Choosing moments to bound the energy of an acyclic C₁₃H₁₅ radical in the Hubbard model

The molecule is C₁₃H₁₅, with the SMILES [CH2]C(=C)C=C(C=C)C=C(C=C)C=C. Its 13 carbons, numbered in that order, have one π orbital each, and the 12 bonds are 1–2–3, 4–5–6–7, 8–9–10–11, 12–13, 2–4, 5–8 and 9–12. The Hamiltonian is H = −t Σ hᵢⱼ + U Σ nᵢ↑nᵢ↓, where hᵢⱼ = Σσ (c†ᵢσ cⱼσ + h.c.) hops along a bond. Here t = 1 and U = 2, so energies are in units of t.

E₀ is the lowest energy of this finite lattice model with 13 π electrons. Which of 10 families of constraints raise a lower bound on it most cheaply?

Bounds are rounded outwards (lower ones down, upper ones up), and in the table of candidates, shares between 1.5% and 2% are rounded down. Unless stated otherwise, gaps and percentages come from the printed numbers.

The Hückel levels are ±2.170, ±1.848, ±1.481, ±1, ±0.765, ±0.311 and 0, so 13 free electrons leave an open shell, with one in the orbital at 0, at a total of −15.15. With the interaction, the best determinant found gives E₀ ≤ −9.1576, and a matrix-product state of bond dimension 200 gives E₀ ≤ −10.0259. Their difference, 0.8683, serves as the correlation energy.

A ground state chosen with total Sᶻ = ½ makes the matrix ⟨A†B⟩ positive semidefinite for A, B in any list of operators, and has ⟨A†(Σnᵢ − 13)⟩ = ⟨A†(Sᶻ − ½)⟩ = 0, so the least ⟨H⟩ under these conditions is a lower bound. The first list has 1, cᵢσ, nᵢ, nᵢ↑nᵢ↓, cᵢ↑cᵢ↓, the spins Sᵢ and their adjoints. Averaging over particle–hole conjugation and the four permutations of the atoms that preserve H leaves 409 unknown moments, and the bound is −15.1511, which up to rounding is no better than dropping the interaction. No state has the optimal moments found. They make atom 2 empty, single and double with probabilities p₀ = 0.000, p₁ = 1.000 and p₂ = 0.000, for which Cauchy–Schwarz limits √(⟨h₁₂⟩² + ⟨h₂₃⟩² + ⟨h₂₄⟩²) to √(8p₁)(√p₀ + √p₂) = 0.00, yet they have √(1.266² + 1.266² + 0.872²) = 1.99.

At atom 2 the equations of motion are
  [c₂↑, H] = −c₁↑ − c₃↑ − c₄↑ + 2n₂↓c₂↑,
  [n₂↓c₂↑, H] = 2n₂↓c₂↑ − (n₂↓c₁↑ − S⁻₂c₁↓ + c†₁↓c₂↑c₂↓) − (n₂↓c₃↑ − S⁻₂c₃↓ + c†₃↓c₂↑c₂↓) − (n₂↓c₄↑ − S⁻₂c₄↓ + c†₄↓c₂↑c₂↓).
They suggest some of these 10 candidates, each taken together with adjoints, spin-rotated images and i ↔ j:
- Hubbard operators: nᵢ↓cᵢ↑ on the 13 atoms
- bond hops: c†ᵢσ cⱼσ′ on the 12 bonds
- spin-dressed electrons: Sᶻᵢcⱼ↑ + S⁻ᵢcⱼ↓ on the 12 bonds
- charge-dressed electrons: nᵢcⱼ↑ on the 12 bonds
- pair-dressed holes: c†ⱼ↓cᵢ↑cᵢ↓ on the 12 bonds
- spin-3/2 operators: S⁺ᵢcⱼ↓ on the 12 bonds
- distant spin dressings: Sᶻᵢcₖ↑ + S⁻ᵢcₖ↓ on the 14 pairs i, k two bonds apart
- two-site density matrices: ρ ⪰ 0 on the 12 bonds
- three-site density matrices: ρ ⪰ 0 on the 14 connected triples
- stationarity conditions: ⟨[H, A†B]⟩ = 0, true of any eigenstate, for A and B of the form cᵢ↑ or nᵢ↓cᵢ↑

Each round tries every candidate left. The table gives the share of the remaining gap that it closes, and in brackets the moments that it adds. Of those that close at least 2% and a third of the round's largest share, the best per added moment is kept. A row ends when its family is kept, and too large means over 3500 moments. We stop after six rounds. Figures for sets whose bounds aren't printed use unrounded values.

candidate | round 1 | round 2 | round 3 | round 4 | round 5 | round 6
Hubbard operators | 89% (144) | 80% (117)
bond hops | 86% (544) | 76% (526) | 12% (526) | 15% (475) | 7% (415) | 11% (362)
spin-dressed electrons | 0% (349) | 49% (322) | 59% (476)
charge-dressed electrons | 63% (329) | 36% (302) | 19% (456) | 14% (693) | 10% (959) | 13% (837)
pair-dressed holes | 55% (311) | 24% (293) | 13% (447) | 17% (704) | 11% (970) | 20% (837)
spin-3/2 operators | 0% (506) | 9% (479) | 1.9% (633) | 22% (788) | 3% (989) | too large
distant spin dressings | 0% (391) | 12% (391) | 42% (533) | 50% (879)
two-site density matrices | 44% (27)
three-site density matrices | 76% (938) | 57% (911) | 30% (880) | 31% (747) | 12% (687)
stationarity conditions | 0% (187) | 1% (178) | 4% (134) | 1.5% (134) | 1% (134) | 6% (110)

round | added | moments | largest block | seconds for the kept set | E₀ ≥ | gap/correlation energy
1 | two-site density matrices | 436 | 20 | 0.5 | −12.9131 | 333%
2 | Hubbard operators | 553 | 20 | 0.6 | −10.5929 | 65%
3 | spin-dressed electrons | 1029 | 38 | 1.5 | −10.2585 | 27%
4 | distant spin dressings | 1908 | 58 | 4.9 | −10.1426 | 13%
5 | three-site density matrices | 2595 | 58 | 21 | −10.1291 | 12%
6 | bond hops | 2957 | 58 | 23 | −10.1176 | 11%

The spin-dressed electrons work together with the two-site density matrices: they raise the bound by under 0.001 in round 1, but by 1.405 in round 2. Once the Hubbard operators are in, the gain from bond hops falls from 2.186 to 0.070. Leaving one family out of the final set multiplies its gap by 1.00 (two-site density matrices), 2.1 (Hubbard operators), 1.96 (spin-dressed electrons), 1.62 (distant spin dressings), 1.19 (three-site density matrices) and 1.13 (bond hops).

Here are some uncertified moments of the optima found, beside the symmetry-averaged trial state's. Some spin correlations are left out.

moment | round 1 | round 2 | round 6 | trial state
⟨n₁↑n₁↓⟩ | 0.061 | 0.072 | 0.100 | 0.104
⟨n₂↑n₂↓⟩ | 0.062 | 0.183 | 0.185 | 0.188
⟨n₄↑n₄↓⟩ | 0.047 | 0.114 | 0.153 | 0.164
⟨n₅↑n₅↓⟩ | 0.047 | 0.163 | 0.181 | 0.188
⟨n₆↑n₆↓⟩ | 0.103 | 0.152 | 0.163 | 0.164
⟨n₇↑n₇↓⟩ | 0.103 | 0.116 | 0.138 | 0.142
⟨n₈↑n₈↓⟩ | 0.043 | 0.128 | 0.160 | 0.170
⟨h₁₂⟩ | 1.124 | 1.163 | 1.149 | 1.170
⟨h₂₄⟩ | 1.148 | 0.938 | 0.889 | 0.841
⟨h₄₅⟩ | 1.139 | 1.135 | 1.267 | 1.322
⟨h₅₆⟩ | 1.110 | 0.886 | 0.807 | 0.789
⟨h₅₈⟩ | 1.081 | 1.040 | 0.973 | 0.923
⟨h₆₇⟩ | 1.609 | 1.567 | 1.624 | 1.641
⟨h₈₉⟩ | 1.103 | 1.142 | 1.282 | 1.334
⟨S₁·S₂⟩ | – | – | −0.242 | −0.247
⟨S₂·S₄⟩ | – | – | −0.134 | −0.111
⟨S₄·S₅⟩ | – | – | −0.273 | −0.280
⟨S₅·S₆⟩ | – | – | −0.107 | −0.095
⟨S₅·S₈⟩ | – | – | −0.164 | −0.131
⟨S₆·S₇⟩ | – | – | −0.445 | −0.448

With the multipliers checked in interval arithmetic, the families kept give −10.1176 ≤ E₀ ≤ −10.0259. For other values of U, here is the bracket with the first list and Hubbard operators, and the share of it that one more family closes.

U | 1 | 4 | 8 | 16
E₀ ≤ | −12.312 | −6.880 | −3.944 | −2.056
E₀ ≥ | −12.528 | −7.917 | −5.046 | −2.813
bond hops | 1% | 11% | 8% | 5%
spin-dressed electrons | 59% | 57% | 59% | 62%
charge-dressed electrons | 22% | 18% | 18% | 16%
pair-dressed holes | 15% | 7% | 5% | 4%
spin-3/2 operators | 1% | 0.3% | 0.3% | 1%
distant spin dressings | 52% | 30% | 20% | 10%
two-site density matrices | 1% | <0.1% | 0.4% | 2%
three-site density matrices | 29% | 34% | 43% | 50%
stationarity conditions | 0.2% | 0.5% | 1% | 2%